Bounds on the lowest ²Σu⁺ and ⁴Σu⁺ levels of three electrons on four charges 3/2 (line, R = 1.5 bohr)

Three electrons move in the continuum around fixed point charges: X(1), X(2), X(3) and X(4) lie on a line in that order, with spacing R, where R = 1.5. In atomic units Ĥ = h₁ + h₂ + h₃ + 1/r₁₂ + 1/r₁₃ + 1/r₂₃, with h = −∇²/2 − (3/2)/r_X(1) − (3/2)/r_X(2) − (3/2)/r_X(3) − (3/2)/r_X(4). Energies omit the Coulomb energy among the centres, 3·(9/4)/1.5 + 2·(9/4)/3 + (9/4)/4.5 = 6.5. The point group is D∞h, of whose rotations about the z axis only multiples of 45° are used to sort the states. In each of the sectors ²Σu⁺ (transforming like z) and ⁴Σu⁺, the levels are E₀ ≤ E₁ ≤ …, with each multiplet counted once. Enclose E₀.

Bounds are rounded outwards (lower ones and ρ down, upper ones up). Percentage gaps come from the printed numbers.

The simplest bound unites the centres. With the hydrogen-like g_A = −∇²/2 − 6/r_A, h = (1/4)g_X(1) + (1/4)g_X(2) + (1/4)g_X(3) + (1/4)g_X(4), so dropping the repulsion and filling each g's shells gives at least −40.5 for doublets (1s² 2s) and −27 for quartets (1s 2s 2p). The states of h below −0.89 are counted by the eigenvalues above 1 of its Birman–Schwinger kernel. Expanding that in 1540 Sturmians, with a bound on the rest, shows that eigenvalue number 27 is at most 0.973, so there are only 26: 6×σg + 4×σu + 3×πu + 2×πg + δg + δu + φu. Gaussian orbitals |i⟩ approximate those, and 2×σg + πg more allow for correlation. Bounds on their residuals prove h ≥ Σ eᵢ|i⟩⟨i| − 0.89(1 − P), where P projects on all 30. These are the main ones used below, with their radius about the centre of charge, their mean inverse distance from each kind of centre (which shows where they sit) and their e:

orbital | √⟨r²⟩ | ⟨1/r_X(1)⟩ | ⟨1/r_X(2)⟩ | e
1σg | 1.22 | 0.52 | 1.17 | −3.811
1σu | 1.76 | 0.72 | 0.91 | −3.308
2σg | 2.25 | 0.90 | 0.61 | −2.717
2σu | 2.22 | 0.78 | 0.83 | −2.259
1πu | 1.9 | 0.41 | 0.62 | −2.115
3σg | 2.5 | 0.36 | 0.52 | −1.703
1πg | 2.5 | 0.44 | 0.49 | −1.688
3σu | 3.3 | 0.41 | 0.36 | −1.355
1δg | 2.8 | 0.32 | 0.41 | −1.352
4σg | 3.7 | 0.40 | 0.39 | −1.275

Without repulsion a configuration has its bare energy, the sum of its e. Bazley's projection restores part of the repulsion: by Cauchy–Schwarz, 1/r₁₂ is at least the operator that is (Q r₁₂ Q)⁻¹ on a set Q of orbital pairs and 0 elsewhere. One use of it is to split Ĥ into pairs, as half the sum of hᵢ + hⱼ + 2/rᵢⱼ. Each term is then above −6.259 (³Σu⁺) as a triplet and −6.361 (¹Σg⁺) as a singlet. That gives (3/4)(−6.259 − 6.361) ≥ −9.465 for doublets, which have on average 3/2 pairs of each kind, and (3/2)(−6.259) ≥ −9.389 for quartets, whose three pairs are all triplets. With the three projected repulsions kept together, a state with an electron outside P is only known to lie above the other two electrons' bound plus that electron's −0.89. That is a ceiling on the bounds, at −6.913 − 0.89 = −7.803 for doublets and −6.669 − 0.89 = −7.559 for quartets. With all pairs in Q, the sectors with the lowest bounds are:

sector | lowest configuration | bare | configurations | E₀ ≥
²Σu⁺ | (1σg)² 1σu | −3.811 − 3.811 − 3.308 = −10.930 | 569 | −9.182
²Σg⁺ | 1σg (1σu)² | −3.811 − 3.308 − 3.308 = −10.427 | 593 | −8.856
²Πu | (1σg)² 1πu | −3.811 − 3.811 − 2.115 = −9.737 | 763 | −8.085
²Πg | (1σg)² 1πg | −3.811 − 3.811 − 1.688 = −9.310 | 763 | −7.854
²Δg | (1σg)² 1δg | −3.811 − 3.811 − 1.352 = −8.974 | 543 | ceiling
⁴Σu⁺ | 1σg 1σu 2σg | −3.811 − 3.308 − 2.717 = −9.836 | 241 | −8.545
⁴Σg⁺ | 1σg 1σu 2σu | −3.811 − 3.308 − 2.259 = −9.378 | 213 | −8.014
⁴Πg | 1σg 1σu 1πu | −3.811 − 3.308 − 2.115 = −9.234 | 353 | −7.887
⁴Πu | 1σg 1σu 1πg | −3.811 − 3.308 − 1.688 = −8.807 | 348 | −7.589
⁴Δu | 1σg 1σu 1δg | −3.811 − 3.308 − 1.352 = −8.471 | 248 | ceiling

The next bare energies in ²Σu⁺ are (1σg)² 2σu at −9.881, 1σg 1σu 2σg at −9.836 and (1σg)² 3σu at −8.977. The next bare energies in ⁴Σu⁺ are 1σg 1σu 3σg at −8.822, 1σg 2σg 2σu at −8.787 and 1σg 1σu 4σg at −8.394. With Q limited to pairs of the lowest orbitals (33 s in all), the ceiling and the first two levels' bounds are:

orbitals | ²Σu⁺ ceiling | E₀ ≥ | E₁ ≥ | ⁴Σu⁺ ceiling | E₀ ≥ | E₁ ≥
2 | −7.851 | −9.422 | −9.279 | −7.594 | −9.422 | −8.789
3 | −7.834 | −9.253 | −9.204 | −7.575 | −8.633 | −8.389
4 | −7.829 | −9.232 | −8.381 | −7.567 | −8.576 | −8.381
7 | −7.818 | −9.218 | −8.361 | −7.566 | −8.575 | −7.952
12 | −7.817 | −9.211 | −8.356 | −7.565 | −8.572 | −7.951
18 | −7.813 | −9.202 | −8.335 | −7.563 | −8.558 | −7.696
26 | −7.811 | −9.197 | −8.327 | −7.562 | −8.554 | −7.646
27 | −7.808 | −9.193 | −8.315 | −7.560 | −8.547 | −7.644
30 | −7.803 | −9.182 | −8.312 | −7.559 | −8.545 | −7.639

For a normalized ψ of K symmetrized correlated Gaussians, λ = ⟨Ĥ⟩ is an upper bound and r = (Ĥ − λ)ψ is the residual. If λ < ρ ≤ E₁, then (Ĥ − E₀)(Ĥ − ρ) ≥ 0, which gives Temple's E₀ ≥ λ − ‖r‖²/(ρ − λ). Even with half its kinetic energy, h is certified to stay above −5.4. So with T the electrons' kinetic energy and any s > 0, Ĥ + c ≥ (T + s)/2 for c = 16.2 + s/2. Dividing the product by Ĥ + c discounts the residual's short wavelengths, and gives the weighted bound E₀ ≥ λ − μ(ρ + c)/(ρ − λ) for a certified μ ≥ 2⟨r|(T + s)⁻¹|r⟩. Both norms are rounded up far enough to cover the rounding of λ.

²Σu⁺ has ρ = −8.312, s = 2 and c = 17.2:

K | λ | ‖r‖² | μ | Temple's bound | weighted bound | seconds
2 | −8.745 | 5.26 | 0.490 | −20.9 | −18.804 | 0.2
4 | −8.903 | 4.82 | 0.323 | −17.06 | −13.761 | 0.5
8 | −9.013 | 3.99 | 0.167 | −14.71 | −11.131 | 1
16 | −9.068 | 3.32 | 0.0857 | −13.46 | −10.076 | 2.3
32 | −9.098 | 2.08 | 0.0330 | −11.75 | −9.472 | 6.7
64 | −9.109 | 1.39 | 0.0104 | −10.86 | −9.225 | 23
128 | −9.1126 | 0.726 | 0.00269 | −10.020 | −9.1425 | 89

In the last row ρ − λ = 0.8006, so the weighted bound subtracts 0.00269·8.888/0.8006 ≤ 0.0299.

⁴Σu⁺ has ρ = −7.639, s = 5 and c = 18.7:

K | λ | ‖r‖² | μ | Temple's bound | weighted bound | seconds
2 | −8.215 | 5.40 | 0.313 | −17.59 | −14.226 | 0.2
4 | −8.382 | 5.14 | 0.184 | −15.30 | −11.122 | 0.4
8 | −8.456 | 3.62 | 0.0782 | −12.89 | −9.515 | 0.9
16 | −8.493 | 2.60 | 0.0348 | −11.54 | −8.944 | 2.2
32 | −8.508 | 1.58 | 0.0113 | −10.33 | −8.652 | 6.8
64 | −8.5132 | 0.887 | 0.00319 | −9.53 | −8.5536 | 24
128 | −8.51446 | 0.488 | 0.000670 | −9.072 | −8.52293 | 92

In the last row ρ − λ = 0.87546, so the weighted bound subtracts 0.000670·11.061/0.87546 ≤ 0.00847.

Here are the lower bounds together. In brackets is each one's gap to the best upper bound, relative to the ionization energy (the ion's ground energy, from a separate trial function, less this level's upper bound: −6.881 + 9.112 = 2.231 for ²Σu⁺) and the mean electron repulsion (1.255 for ⁴Σu⁺).

method | ²Σu⁺ | ⁴Σu⁺
united centres | −40.5 (1407%) | −27 (1473%)
bare | −10.930 (81%) | −9.836 (105%)
pairs | −9.465 (16%) | −9.389 (70%)
Bazley, 30 orbitals | −9.182 (3.1%) | −8.545 (2.4%)
Temple | −10.020 (41%) | −9.072 (44%)
weighted | −9.1425 (1.3%) | −8.52293 (0.67%)
E₀ ∈ | [−9.1425, −9.1126] | [−8.52293, −8.51446]

⁴Σu⁺ − ²Σu⁺ is in [0.58967, 0.62804], and the first row whose bound on ⁴Σu⁺ proves that order is "Bazley, 30 orbitals". Adding 6.5 for the centres puts ²Σu⁺ above −2.643, at least 0.732 above separated centres with one 1s electron on a charge 3/2, one 1s electron on another charge 3/2 and one 1s electron on another charge 3/2 (−9/8 − 9/8 − 9/8 = −3.375). Adding 6.5 for the centres puts ⁴Σu⁺ above −2.023, at least 1.352 above separated centres with one 1s electron on a charge 3/2, one 1s electron on another charge 3/2 and one 1s electron on another charge 3/2. The lowest doublet is ²Σu⁺, as the same methods give ²Σg⁺ ≥ −8.856, ²Πu ≥ −8.085, ²Πg ≥ −7.854 and at least −7.803 in every other sector. The lowest quartet is ⁴Σu⁺, as the same methods give ⁴Σg⁺ ≥ −8.014, ⁴Πg ≥ −7.887, ⁴Πu ≥ −7.589 and at least −7.559 in every other sector. The last trial functions have these means, which are not bounds (Σ runs over the electrons or their pairs, and equivalent centres are averaged):

state | kinetic energy | r₁₂ | Σ1/rᵢⱼ | Σ1/r_X(1) | Σ1/r_X(2)
²Σu⁺ | 3.518 | 2.43 | 1.602 | 1.966 | 2.779
⁴Σu⁺ | 4.291 | 2.89 | 1.255 | 2.206 | 2.481